Temple and Schur bounds for Fe₅ as a sulfide-bridged cubane with a dangling site

Sites 1, 2, 3, 5 are Fe²⁺ (s = 2); site 4 is Fe³⁺ (s = 5/2). H = Σ J Sᵢ·Sⱼ over 7 bonds (model values, cm⁻¹):
J = 200 on 4–5
J = 150 on 2–4
J = 130 on 1–4, 3–4
J = 50 on 1–2, 1–3, 2–3
Bound E(S), the lowest energy of total spin S, and find the ground state's spin.

Bounds are rounded outwards (lower ones down, upper ones up), and the squared elements w and the terms of Schur's sum are rounded up. Errors and differences come from the printed numbers.

With S(…) summing spins, H is H₀ = 50 S₁·S₃ + 50 S(1,3)·S₂ + 130 S(1,2,3,5)·S₄ plus V = 20 S₂·S₄ + 70 S₄·S₅. If S(1,3), S(1,2,3) and S(1,2,3,5) have spins a, b and c, H₀ has Kambe's levels ε = 25 b(b+1) − 65 c(c+1) + 65 S(S+1) − 1018.75. Piece by piece,
  20 S₄·S(2,5) ≥ −20×(5/2)×(4 + 1) = −250
  50 S₄·S₅ ≥ −50×2×(5/2 + 1) = −350
Pairs in several pieces get their full J: 50 + 20 = 70 on 4–5. So V ≥ −250 − 350 = −600.

By Weyl, a sector's nth level is at least its nth ε − 600; ρ is this bound for n = 2. Its first Kambe state has ⟨H⟩ = η ≥ E, where each bond of V adds J × projection factors × the dot product of the groups it joins. V's squared elements w to other states follow from 6j symbols, and only nonzero ones are listed. Temple gives E ≥ η − Σw/(ρ − η) if η < ρ. The Schur complement gives E ≥ L if L < ρ and Σ w/(ε − 600 − L) ≤ η − L.

S = 11/2, 52 multiplets: (a, b, c) = (4, 6, 8) at ε = −2325, (3, 5, 7) at −1585, (4, 5, 7) at −1585, (4, 6, 7) at −1285, …
  η = −2325 + 20×(1/4)×(−45/2) + 70×(1/4)×(−45/2) = −2831.25, and ρ = −2185.
  To (4, 5, 7) at −1585: w = 20²×187/72 < 1039
  To (4, 6, 7) at −1285: w = (20 − 3×70)²×187/576 < 11720
  Temple: E ≥ −2831.25 − 12759/646.25 ≥ −2851.0.
  Schur: L = −2845.1 works, as 1039/660.1 + 11720/960.1 ≤ 1.58 + 12.21 = 13.79 ≤ 13.85.

S = 9/2, 67 multiplets: (a, b, c) = (3, 5, 7) at ε = −2300, (4, 5, 7) at −2300, (4, 6, 7) at −2000, (2, 4, 6) at −1640, …
  η = −2300 + 20×(2/7)×(−20) + 70×(2/7)×(−20) = −19700/7, between −2814.29 and −2814.28. The lowest ε is degenerate, so Weyl's E ≥ −2900 stands.

S = 7/2, 76 multiplets: (a, b, c) = (2, 4, 6) at ε = −2225, (3, 4, 6) at −2225, (4, 4, 6) at −2225, (3, 5, 6) at −1975, …
  η = −2225 + 20×(1/3)×(−35/2) + 70×(1/3)×(−35/2) = −2750. The lowest ε is degenerate, so Weyl's E ≥ −2825 stands.

Diagonalization certifies −2841.6405 ≤ E(11/2) ≤ −2841.6404. Errors from that upper end, relative to η − E ≈ −2831.25 + 2841.6404 = 10.3904, with Schur and Ritz keeping the lowest Kambe states exactly:
  Weyl: ≥ −2925 (802%)
  Temple: ≥ −2851.0 (90%)
  1 state: ≥ −2845.1 (33%), ≤ −2831.25 (100%)
  3 states: ≥ −2844.7 (29%), ≤ −2832.4 (89%)
  7 states: ≥ −2841.680 (0.38%), ≤ −2841.49 (1.4%)
  9 states: ≥ −2841.670 (0.28%), ≤ −2841.53 (1.1%)
  17 states: ≥ −2841.6408 (<0.01%), ≤ −2841.6391 (0.013%)
Second-order perturbation theory, −2831.25 − 1039/740 − 11720/1040 ≈ −2843.9, is too low by 22% of η − E.

For other spins Weyl gives E(5/2) ≥ −2700 from (1, 3, 5), E(3/2) ≥ −2525 from (0, 2, 4), E(1/2) ≥ −2300 from (1, 1, 3), and no less for the rest. That leaves S = 9/2 and 11/2 open. With every sector diagonalized, E(11/2) ≤ −2841.6404 and any other spin has E ≥ −2824.41, so 11/2 is lowest, by at least 17.2304 cm⁻¹.